A lower bound worked in full for phosphirane (C₂H₅P) with C–P at 2 Å, (4e, 4o)

The model geometry is Cs, with these bond lengths in Å: C1–C2 1.49; each C–P 1.86; C1–H1, C2–H4 1.09; C1–H2, C2–H3 1.09; P–H5 1.43. Angles: H1–C1–C2 118°, H2–C1–C2 118°, H5–P–C1 95°. Dihedrals: P–C1–C2–H3 −107°, H1–C1–C2–P −110°, H5–P–C1–C2 about −92°. From there C1–P and C2–P are set to 2 Å, with the other exactly given coordinates fixed. H is the Coulomb Hamiltonian of 4 electrons in the 4 natural orbitals of a ¹A′ CASSCF/cc-pVDZ solution, with 14 inner orbitals (10 a′, 4 a″) kept full.

Orbitals (Cs labels; main atomic weights):
1 (a′): σ(C–P); C 2p 53%, P 3p 41%
2 (a″): mixed; P 3p 59%, C 2p 35%
3 (a″): σ*(C–P); C 2p 50%, P 3p 41%
4 (a′): σ*(C–P); P 3p 53%, C 2p 28%

With E_pq = Σ_σ a†_pσ a_qσ, and leaving out the constant energy of the nuclei and inner orbitals, H = Σ h_pq E_pq + ½ Σ (pq|rs)(E_pq E_rs − δ_qr E_ps). The integrals below, rounded to whole millihartrees (mEh), define this finite model, whose lower bounds say nothing about the continuum. Those not related to them by permutation symmetry are zero.
h₁₁ = −1532, h₂₂ = −1410, h₃₃ = −1101, h₄₄ = −1075, h₁₄ = 5, h₂₃ = −26
(11|11) = 395, (22|22) = 382, (33|33) = 393, (44|44) = 421, (11|22) = 363, (11|33) = 375, (11|44) = 395, (22|33) = 371, (22|44) = 377, (33|44) = 387
(12|12) = 59, (13|13) = 66, (14|14) = 85, (23|23) = 95, (24|24) = 34, (34|34) = 71
(11|14) = −21, (11|23) = 41, (12|13) = 51, (12|24) = −18, (12|34) = −59, (13|24) = −34, (13|34) = −59, (14|22) = −1, (14|23) = −76, (14|33) = −28, (14|44) = 3, (22|23) = −1, (23|33) = 24, (23|44) = 16, (24|34) = 26

Enclose its lowest singlet energy E by a trial state and a certificate short enough to check.

Energy bounds are rounded outwards (lower ones down, upper ones up), and floors on eigenvalues and the certificate's constant are rounded down. Gaps come from the printed energies.

The determinant Φ with occupations |2200⟩ has E₀ = 2h₁₁ + 2h₂₂ + (11|11) + (22|22) + 4(11|22) − 2(12|12) = −3773. These orthogonal functions have its spin:
E₃₂E₄₁Φ, with squared norm 4 and coupling to Φ −2(13|24) + 4(14|23) = −236
E₃₂²Φ/2, with coupling to Φ (23|23) = 95, lies −2h₂₂ + 2h₃₃ − (22|22) + (33|33) − 4(11|22) + 4(11|33) + 2(12|12) − 2(13|13) = 663 above it
E₃₁²Φ/2, with coupling to Φ (13|13) = 66
E₄₁²Φ/2, with coupling to Φ (14|14) = 85
E₄₂²Φ/2, with coupling to Φ (24|24) = 34
On Φ and these, H − E₀ has the lower triangle [0; −236, 3952; 95, −186, 663; 66, 186, 59, 820; 85, −186, 0, 71, 1046; 34, 186, 71, 0, 59, 785]. The coefficients 1, 0.06, −0.11, −0.08, −0.06, −0.04 give E ≤ −3773 − 36.4369/1.0381 ≤ −3808.09. Full CI, which is numerically exact, gives E ≤ −3816.078, so the correlation energy E₀ − E is 43.078 mEh.

On 4 electrons, H is a sum over pairs of K = (h + h′)/3 + v, where h and h′ act on the pair's two electrons and v is their repulsion. A singlet has on average 3 singlet and 3 triplet pairs. Each costs at least K's lowest eigenvalue for its spin (the D condition). The normalized pair 11 has 2×(−1532)/3 + 395 = −626.3, and 12 has (−1532 − 1410)/3 + 363 ± 59. Here are K's blocks, as rounded lower triangles, each with a floor on its eigenvalues that was proved by exact elimination.
Singlet 11, 14, 22, 23, 33, 44: [−626.3; −27.3, −389.0; 59.0, −25.5, −558.0; 72.1, −93.0, −13.7, −371.0; 66.0, −83.4, 95.0, 21.7, −341.0; 85.0, 6.6, 34.0, 36.8, 71.0, −295.7] ≥ −683.5
Singlet 12, 13, 24, 34: [−558.7; 83.3, −436.7; −17.3, −135.0, −417.3; −110.0, −85.3, 33.3, −267.3] ≥ −624.3
Triplet 12, 13, 24, 34: [−676.7; −18.7, −568.7; −18.7, 17.0, −485.3; 42.0, −32.7, −18.7, −409.3] ≥ −685.8
Triplet 14, 23: [−559.0; −25.0, −561.0] ≥ −585.1
So E ≥ −3×683.5 − 3×685.8 = −4107.9, a gap of 677% of the correlation energy.

Holes give the Q condition. The full shell has the Fock elements F₁₁ = −1532 + 395 + 2×363 − 59 + 2×375 − 66 + 2×395 − 85 = 919, F₂₂ = −1410 + 382 + 2×363 − 59 + 2×371 − 95 + 2×377 − 34 = 1006, F₃₃ = −1101 + 393 + 2×375 − 66 + 2×371 − 95 + 2×387 − 71 = 1326, F₄₄ = −1075 + 421 + 2×395 − 85 + 2×377 − 34 + 2×387 − 71 = 1474, F₁₄ = 6 and F₂₃ = 34, and the energy tr(h + F) = −393. Its 4 holes have −F for h and the same repulsion, and form 3 singlet and 3 triplet pairs.
Singlet 11, 14, 22, 23, 33, 44: [−217.7; −32.5, −317.7; 59.0, −25.5, −288.7; 72.1, −93.0, −17.4, −311.3; 66.0, −83.4, 95.0, 17.9, −491.0; 85.0, 1.4, 34.0, 36.8, 71.0, −561.7] ≥ −621.5
Singlet 12, 13, 24, 34: [−219.7; 80.7, −307.3; −21.0, −135.0, −415.7; −110.0, −89.0, 30.7, −475.3] ≥ −536.7
Triplet 12, 13, 24, 34: [−337.7; −21.3, −439.3; −15.0, 17.0, −483.7; 42.0, −29.0, −21.3, −617.3] ≥ −629.0
Triplet 14, 23: [−487.7; −25.0, −501.3] ≥ −520.5
So E ≥ −393 − 3×621.5 − 3×629.0 = −4144.5, a gap of 762%.

Subtracting squares first does better. Let γ_pq = ⟨E_pq⟩ and Γ_pq,rs = Σ_στ ⟨a†_pσ a†_qτ a_sτ a_rσ⟩ = Γ_qp,sr = Γ_rs,pq in a real state, so that ⟨H⟩ = Σ h_pq γ_pq + ½ Σ (pr|qs) Γ_pq,rs. ‖B‖² is ⟨B†B⟩ summed over any spin components, P†_pq = a†_p↑a†_q↓ + a†_q↑a†_p↓ (one term if p = q), T†_pq creates a normalized triplet pair, and σ_pq = a†_p σ a_q with Pauli's matrices.
s₁ = ‖P†₁₂ + 0.64P†₁₃ − 0.19P†₂₄ − 0.15P†₃₄‖² = 2.9364 − 1.4096γ₁₁ − 1.0361γ₂₂ − 0.4321γ₃₃ − 0.0586γ₄₄ + 0.572γ₁₄ − 1.337γ₂₃ + Γ₁₂,₁₂ + Γ₁₂,₂₁ + 0.4096Γ₁₃,₁₃ + 0.4096Γ₁₃,₃₁ + 0.0361Γ₂₄,₂₄ + 0.0361Γ₂₄,₄₂ + 0.0225Γ₃₄,₃₄ + 0.0225Γ₃₄,₄₃ + 1.28Γ₁₂,₁₃ − 0.38Γ₁₂,₂₄ + 1.28Γ₁₂,₃₁ − 0.3Γ₁₂,₃₄ − 0.38Γ₁₂,₄₂ − 0.3Γ₁₂,₄₃ − 0.2432Γ₁₃,₂₄ − 0.192Γ₁₃,₃₄ − 0.2432Γ₁₃,₄₂ − 0.192Γ₁₃,₄₃ + 0.057Γ₂₄,₃₄ + 0.057Γ₂₄,₄₃
s₂ = ‖P†₁₁ + 0.8P†₂₂ + 0.19P†₃₃ + 0.13P†₄₄‖² = 1.693 − γ₁₁ − 0.64γ₂₂ − 0.0361γ₃₃ − 0.0169γ₄₄ + 0.5Γ₁₁,₁₁ + 0.32Γ₂₂,₂₂ + 0.01805Γ₃₃,₃₃ + 0.00845Γ₄₄,₄₄ + 0.8Γ₁₁,₂₂ + 0.19Γ₁₁,₃₃ + 0.13Γ₁₁,₄₄ + 0.152Γ₂₂,₃₃ + 0.104Γ₂₂,₄₄ + 0.0247Γ₃₃,₄₄
s₃ = ‖T†₁₃ − 0.63T†₂₄‖² = 4.1907 − 1.5γ₁₁ − 0.59535γ₂₂ − 1.5γ₃₃ − 0.59535γ₄₄ + 0.5Γ₁₃,₁₃ − 0.5Γ₁₃,₃₁ + 0.19845Γ₂₄,₂₄ − 0.19845Γ₂₄,₄₂ − 0.63Γ₁₃,₂₄ + 0.63Γ₁₃,₄₂
s₄ = ‖E₁₄ − 0.94E₂₃ − 0.23E₃₂ + 0.21E₄₁‖² = 0.0441γ₁₁ + 0.0529γ₂₂ + 0.8836γ₃₃ + γ₄₄ + 1.0441Γ₁₄,₄₁ + 0.9365Γ₂₃,₃₂ + 0.42Γ₁₁,₄₄ − 0.8548Γ₁₂,₄₃ − 1.9766Γ₁₃,₄₂ + 0.4324Γ₂₂,₃₃
s₅ = ‖P†₁₁ + 0.92P†₂₃ − 0.64P†₁₄ + 0.07P†₃₃‖² = 3.5169 − 1.4096γ₁₁ − 0.8464γ₂₂ − 0.8513γ₃₃ − 0.4096γ₄₄ + 1.28γ₁₄ − 0.1288γ₂₃ + 0.5Γ₁₁,₁₁ + 0.4096Γ₁₄,₁₄ + 0.4096Γ₁₄,₄₁ + 0.8464Γ₂₃,₂₃ + 0.8464Γ₂₃,₃₂ + 0.00245Γ₃₃,₃₃ − 1.28Γ₁₁,₁₄ + 1.84Γ₁₁,₂₃ + 0.07Γ₁₁,₃₃ − 1.1776Γ₁₄,₂₃ − 1.1776Γ₁₄,₃₂ − 0.0896Γ₁₄,₃₃ + 0.1288Γ₂₃,₃₃
s₆ = ‖E₁₃ − 0.3E₄₃ + 0.09E₁₂ + 0.08E₃₁‖² = 0.0064γ₁₁ + 0.0081γ₂₂ + 1.09γ₃₃ + 0.18γ₂₃ + 0.0081Γ₁₂,₂₁ + 1.0064Γ₁₃,₃₁ + 0.09Γ₃₄,₄₃ + 0.0144Γ₁₁,₂₃ + 0.16Γ₁₁,₃₃ + 0.18Γ₁₂,₃₁ − 0.054Γ₁₃,₂₄ − 0.6Γ₁₃,₃₄ − 0.048Γ₁₄,₃₃
s₇ = ‖E₂₄ − 0.62E₁₃ − 0.08E₃₁ + 0.03E₄₂‖² = 0.0064γ₁₁ + 0.0009γ₂₂ + 0.3844γ₃₃ + γ₄₄ + 0.3908Γ₁₃,₃₁ + 1.0009Γ₂₄,₄₂ + 0.0992Γ₁₁,₃₃ − 0.1972Γ₁₂,₃₄ − 1.2448Γ₁₄,₃₂ + 0.06Γ₂₂,₄₄
s₈ = ‖σ₁₂ − 0.8σ₃₄ + 0.68σ₂₁ − 0.61σ₄₃‖² = 1.3872γ₁₁ + 3γ₂₂ + 1.1163γ₃₃ + 1.92γ₄₄ − 2.9248Γ₁₂,₁₂ − 1.4624Γ₁₂,₂₁ − 2.0242Γ₃₄,₃₄ − 1.0121Γ₃₄,₄₃ − 4.08Γ₁₁,₂₂ + 2.308Γ₁₃,₂₄ + 4.616Γ₁₃,₄₂ + 2.4296Γ₁₄,₂₃ + 4.8592Γ₁₄,₃₂ − 2.928Γ₃₃,₄₄
s₉ = ‖E₁₂ − 0.79E₄₃ − 0.49E₂₄‖² = γ₂₂ + 0.6241γ₃₃ + 0.2401γ₄₄ + Γ₁₂,₂₁ + 0.2401Γ₂₄,₄₂ + 0.6241Γ₃₄,₄₃ − 1.58Γ₁₃,₂₄ − 0.98Γ₁₄,₂₂ + 0.7742Γ₂₃,₄₄
s₁₀ = ‖P†₁₃ − 0.64P†₁₂ + 0.06P†₃₄ − 0.02P†₂₄‖² = 2.8272 − 1.4096γ₁₁ − 0.41γ₂₂ − 1.0036γ₃₃ − 0.004γ₄₄ − 0.1456γ₁₄ + 1.2824γ₂₃ + 0.4096Γ₁₂,₁₂ + 0.4096Γ₁₂,₂₁ + Γ₁₃,₁₃ + Γ₁₃,₃₁ + 0.0004Γ₂₄,₂₄ + 0.0004Γ₂₄,₄₂ + 0.0036Γ₃₄,₃₄ + 0.0036Γ₃₄,₄₃ − 1.28Γ₁₂,₁₃ + 0.0256Γ₁₂,₂₄ − 1.28Γ₁₂,₃₁ − 0.0768Γ₁₂,₃₄ + 0.0256Γ₁₂,₄₂ − 0.0768Γ₁₂,₄₃ − 0.04Γ₁₃,₂₄ + 0.12Γ₁₃,₃₄ − 0.04Γ₁₃,₄₂ + 0.12Γ₁₃,₄₃ − 0.0024Γ₂₄,₃₄ − 0.0024Γ₂₄,₄₃

In ⟨H⟩ − 80s₁ − 114.6s₂ − 98.9s₃ − 114.3s₄ − 50s₅ − 60s₆ − 78s₇ − 9s₈ − 19.1s₉ − 16s₁₀, these coefficients change:
constant: −2.9364×80 − 1.693×114.6 − 4.1907×98.9 − 3.5169×50 − 2.8272×16 ≥ −1064.48
γ₁₁: −1532 + 1.4096×80 + 114.6 + 1.5×98.9 − 0.0441×114.3 + 1.4096×50 − 0.0064×60 − 0.0064×78 − 1.3872×9 + 1.4096×16 ≈ −1081.66
γ₂₂: −1410 + 1.0361×80 + 0.64×114.6 + 0.59535×98.9 − 0.0529×114.3 + 0.8464×50 − 0.0081×60 − 0.0009×78 − 3×9 − 19.1 + 0.41×16 ≈ −1198.71
γ₃₃: −1101 + 0.4321×80 + 0.0361×114.6 + 1.5×98.9 − 0.8836×114.3 + 0.8513×50 − 1.09×60 − 0.3844×78 − 1.1163×9 − 0.6241×19.1 + 1.0036×16 ≈ −1073.67
γ₄₄: −1075 + 0.0586×80 + 0.0169×114.6 + 0.59535×98.9 − 114.3 + 0.4096×50 − 78 − 1.92×9 − 0.2401×19.1 + 0.004×16 ≈ −1203.12
γ₁₄: 10 − 0.572×80 − 1.28×50 + 0.1456×16 ≈ −97.43
γ₂₃: −52 + 1.337×80 + 0.1288×50 − 0.18×60 − 1.2824×16 ≈ 30.08
Γ₁₁,₁₁: 197.5 − 0.5×114.6 − 0.5×50 = 115.2
Γ₁₂,₁₂: 363 − 80 + 2.9248×9 − 0.4096×16 ≈ 302.77
Γ₁₂,₂₁: 59 − 80 − 0.0081×60 + 1.4624×9 − 19.1 − 0.4096×16 ≈ −33.98
Γ₁₃,₁₃: 375 − 0.4096×80 − 0.5×98.9 − 16 ≈ 276.78
Γ₁₃,₃₁: 66 − 0.4096×80 + 0.5×98.9 − 1.0064×60 − 0.3908×78 − 16 ≈ −24.18
Γ₁₄,₁₄: 395 − 0.4096×50 = 374.52
Γ₁₄,₄₁: 85 − 1.0441×114.3 − 0.4096×50 ≈ −54.82
Γ₂₂,₂₂: 191 − 0.32×114.6 ≈ 154.33
Γ₂₃,₂₃: 371 − 0.8464×50 = 328.68
Γ₂₃,₃₂: 95 − 0.9365×114.3 − 0.8464×50 ≈ −54.36
Γ₂₄,₂₄: 377 − 0.0361×80 − 0.19845×98.9 − 0.0004×16 ≈ 354.48
Γ₂₄,₄₂: 34 − 0.0361×80 + 0.19845×98.9 − 1.0009×78 − 0.2401×19.1 − 0.0004×16 ≈ −31.92
Γ₃₃,₃₃: 196.5 − 0.01805×114.6 − 0.00245×50 ≈ 194.31
Γ₃₄,₃₄: 387 − 0.0225×80 + 2.0242×9 − 0.0036×16 ≈ 403.36
Γ₃₄,₄₃: 71 − 0.0225×80 − 0.09×60 + 1.0121×9 − 0.6241×19.1 − 0.0036×16 ≈ 60.93
Γ₄₄,₄₄: 210.5 − 0.00845×114.6 ≈ 209.53
Γ₁₁,₁₄: −42 + 1.28×50 = 22
Γ₁₁,₂₂: 59 − 0.8×114.6 + 4.08×9 = 4.04
Γ₁₁,₂₃: 102 − 1.84×50 − 0.0144×60 ≈ 9.14
Γ₁₁,₃₃: 66 − 0.19×114.6 − 0.07×50 − 0.16×60 − 0.0992×78 ≈ 23.39
Γ₁₁,₄₄: 85 − 0.13×114.6 − 0.42×114.3 ≈ 22.1
Γ₁₂,₁₃: 82 − 1.28×80 + 1.28×16 = 0.08
Γ₁₂,₂₄: −36 + 0.38×80 − 0.0256×16 ≈ −6.01
Γ₁₂,₃₁: 102 − 1.28×80 − 0.18×60 + 1.28×16 = 9.28
Γ₁₂,₃₄: −68 + 0.3×80 + 0.1972×78 + 0.0768×16 ≈ −27.39
Γ₁₂,₄₂: −2 + 0.38×80 − 0.0256×16 ≈ 27.99
Γ₁₂,₄₃: −152 + 0.3×80 + 0.8548×114.3 + 0.0768×16 ≈ −29.07
Γ₁₃,₂₄: −118 + 0.2432×80 + 0.63×98.9 + 0.054×60 − 2.308×9 + 1.58×19.1 + 0.04×16 ≈ −22.95
Γ₁₃,₃₄: −118 + 0.192×80 + 0.6×60 − 0.12×16 = −68.56
Γ₁₃,₄₂: −152 + 0.2432×80 − 0.63×98.9 + 1.9766×114.3 − 4.616×9 + 0.04×16 ≈ −9.83
Γ₁₃,₄₃: −56 + 0.192×80 − 0.12×16 = −42.56
Γ₁₄,₂₂: −36 + 0.98×19.1 ≈ −17.28
Γ₁₄,₂₃: −118 + 1.1776×50 − 2.4296×9 ≈ −80.99
Γ₁₄,₃₂: −68 + 1.1776×50 + 1.2448×78 − 4.8592×9 ≈ 44.24
Γ₁₄,₃₃: −118 + 0.0896×50 + 0.048×60 = −110.64
Γ₂₂,₃₃: 95 − 0.152×114.6 − 0.4324×114.3 ≈ 28.16
Γ₂₂,₄₄: 34 − 0.104×114.6 − 0.06×78 ≈ 17.4
Γ₂₃,₃₃: 48 − 0.1288×50 = 41.56
Γ₂₃,₄₄: 52 − 0.7742×19.1 ≈ 37.21
Γ₂₄,₃₄: 32 − 0.057×80 + 0.0024×16 ≈ 27.48
Γ₂₄,₄₃: 52 − 0.057×80 + 0.0024×16 ≈ 47.48
Γ₃₃,₄₄: 71 − 0.0247×114.6 + 2.928×9 ≈ 94.52
Sharing each, unrounded, among its equal moments gives new integrals, and a new K.
Singlet 11, 14, 22, 23, 33, 44: [−490.70; −7.41, −441.89; 4.04, −12.22, −490.48; 6.46, −18.37, 5.68, −483.14; 23.39, −78.23, 28.16, 36.48, −327.16; 22.10, −18.72, 17.40, 26.31, 94.52, −383.01] ≥ −495.40
Singlet 12, 13, 24, 34: [−491.33; 9.69, −465.84; −5.25, −16.39, −478.05; −28.23, −71.80, 42.49, −294.64] ≥ −495.39
Triplet 12, 13, 24, 34: [−423.37; 0.41, −417.48; −0.76, −6.56, −414.21; 0.84, 3.24, −4.99, −416.50] ≥ −423.49
Triplet 14, 23: [−332.25; −62.61, −374.42] ≥ −419.41
So E ≥ −1064.48 − 3×495.40 − 3×423.49 = −3821.15, a gap of 12%, and with the short trial state −3821.15 ≤ E ≤ −3808.09.

What each square buys, with the weights optimized afresh each time:
square | E ≥ with those up to it | E ≥ with all but it
s₁ | −3999.6 | −3915.0
s₂ | −3962.7 | −3930.5
s₃ | −3934.3 | −3859.9
s₄ | −3898.8 | −3911.1
s₅ | −3879.2 | −3878.1
s₆ | −3850.1 | −3848.6
s₇ | −3837.0 | −3846.8
s₈ | −3834.2 | −3836.7
s₉ | −3829.1 | −3829.4
s₁₀ | −3820.8 | −3829.1

A semidefinite program over all squares of aa, a†a† and a†a (DQG) certifies −3817.064 (a gap of 2.3%, in 0.02 s). Adding T1 and T2′, the sums of two squares of cubic operators whose three-electron terms cancel, gives −3816.079 (exact but for rounding).